Replacing the long-range repulsion in a C₁₁H₁₁ radical with one hexagon by a short-range lower bound

The molecule is C₁₁H₁₁, with the SMILES [CH2]c1ccc(C(=C)C=C)cc1. Its 11 carbons, numbered in that order, have one π orbital each, and the 11 bonds are 1–2–…–7, 8–9, 10–11, 2–11, 5–10 and 6–8. The Hamiltonian is H = −t Σ hᵢⱼ + U Σ nᵢ↑nᵢ↓ + Σ Vᵢⱼ(nᵢ − 1)(nⱼ − 1), where hᵢⱼ = Σσ (c†ᵢσ cⱼσ + h.c.) hops along a bond. Here t = 2.4 eV and U = 8 eV. The geometry is idealized as flat, with bonds of 1.4 Å, regular rings, radial bonds from the rings and 120° angles in the chains; 4–5–6–8 and 5–6–8–9 are trans. The last sum has each pair of atoms once. At r Å apart, Vᵢⱼ is the screened form U/(2√(1 + 0.6117r²)) rounded to 0.01 eV, which at the shortest distances gives 2.70 eV at 1.40 Å, 1.87 eV at 2.42 Å and 1.66 eV at 2.80 Å.

E₀ is the lowest energy of this finite Pariser–Parr–Pople model with 11 π electrons. How much of the repulsion can a short-range model keep, while staying below it as an operator?

Bounds are rounded outwards (lower ones down, upper ones up), and the uniform repulsion W is rounded down. Errors come from the printed numbers.

Up to one-body terms the repulsion is ½Σᵢⱼ Vᵢⱼnᵢnⱼ, with Vᵢᵢ = U. Some of its rows are:
atom 1: 8.00, 2.70, 1.87, 1.31, 1.16, 0.89, 0.78, 0.78, 0.65, 1.31, 1.87
atom 2: 2.70, 8.00, 2.70, 1.87, 1.66, 1.16, 0.98, 0.98, 0.78, 1.87, 2.70
atom 3: 1.87, 2.70, 8.00, 2.70, 1.87, 1.31, 1.16, 1.02, 0.82, 1.66, 1.87
atom 4: 1.31, 1.87, 2.70, 8.00, 2.70, 1.87, 1.66, 1.31, 1.02, 1.87, 1.66
atom 5: 1.16, 1.66, 1.87, 2.70, 8.00, 2.70, 1.87, 1.87, 1.31, 2.70, 1.87
atom 6: 0.89, 1.16, 1.31, 1.87, 2.70, 8.00, 2.70, 2.70, 1.87, 1.87, 1.31

Put xᵢ = nᵢ − 1, so that Σxᵢ = 0; all eigenvalues below are on such neutral vectors. If V − W is positive semidefinite on them, dropping ½x·(V − W)x can only lower the energy. This is Onsager's argument, and it leaves the repulsion W and a one-body potential. The simpler model's ground state, tried in the full H, also gives an upper bound. A uniform on-site W can be as large as V's least eigenvalue, 4.595 eV, whose charge pattern is (0.07, −0.31, 0.26, −0.33, 0.53, −0.42, 0.16, 0.22, −0.09, −0.34, 0.26). With W = 4.59 eV, the dropped term's mean in H's numerical ground state is spread over V's eigenvectors as follows.

eigenvalue v | ⟨x²⟩ along it | ½(v − 4.59)⟨x²⟩
4.595 | 0.6062 | 0.002
4.753 | 0.5359 | 0.044
5.000 | 0.4898 | 0.100
5.074 | 0.4844 | 0.117
5.450 | 0.4200 | 0.181
5.808 | 0.3230 | 0.197
6.489 | 0.1580 | 0.150
7.275 | 0.1904 | 0.256
7.848 | 0.1354 | 0.221
11.086 | 0.0516 | 0.168

A small semidefinite program then chooses, for each of three ranges, a W that is positive semidefinite on neutral vectors and makes that mean nearly least, and V − W ⪰ 0 is checked exactly after rounding. The longest-ranged W is not shown. The table has each entry where some W isn't 0.

atom or pair | V | W on-site | W up to one bond
1 | 8.00 | 6.18 | 5.62
2 | 8.00 | 4.18 | 5.08
3 | 8.00 | 5.08 | 6.03
4 | 8.00 | 4.38 | 5.72
5 | 8.00 | 4.61 | 4.88
6 | 8.00 | 4.02 | 5.34
7 | 8.00 | 5.68 | 5.88
8 | 8.00 | 4.78 | 5.73
9 | 8.00 | 5.20 | 6.19
10 | 8.00 | 4.46 | 5.69
11 | 8.00 | 5.03 | 6.07
1–2 | 2.70 | 0 | 0.21
2–3 | 2.70 | 0 | 0.48
2–11 | 2.70 | 0 | 0.49
3–4 | 2.70 | 0 | 0.86
4–5 | 2.70 | 0 | 0.34
5–6 | 2.70 | 0 | 0.32
5–10 | 2.70 | 0 | 0.28
6–7 | 2.70 | 0 | 0.44
6–8 | 2.70 | 0 | 0.43
8–9 | 2.70 | 0 | 0.78
10–11 | 2.70 | 0 | 0.88

Each interacting model's energy is certified by Barta's inequality in Lieb's cone of spin-reflection-positive states, in about 1.8 s. The best determinant found gives −18.792 eV, which is 2.002 eV above the last row's upper bound. Errors are measured from that bound, as shares of this correlation energy.

W | largest eigenvalue of V − W | dropped term's mean in H's state | Σ⟨nᵢ↑nᵢ↓⟩ in the simpler model | E₀ ≥ | E₀ ≤ | lower bound's error
none (Hartree) | 11.09 | 9.225 | 2.67 | −32.688 | −18.007 | 594%
uniform on-site | 6.50 | 1.436 | 1.85 | −22.336 | −20.674 | 77%
on-site | 6.20 | 1.127 | 1.80 | −22.002 | −20.706 | 60%
up to one bond | 4.64 | 0.485 | 1.75 | −21.301 | −20.769 | 25%
up to two bonds | 3.04 | 0.271 | 1.73 | −21.072 | −20.786 | 14%
all of V | 0.00 | 0.000 | 1.70 | −20.795 | −20.794 | –

Cutting V off in the fluctuations x, while keeping the one-body potential, isn't safe. Taking U alone or U and the bonds' Vᵢⱼ as W leaves least eigenvalues of −3.41 and −3.98 eV in V − W, and gives energies of about −16.974 and −20.623 eV, both above E₀.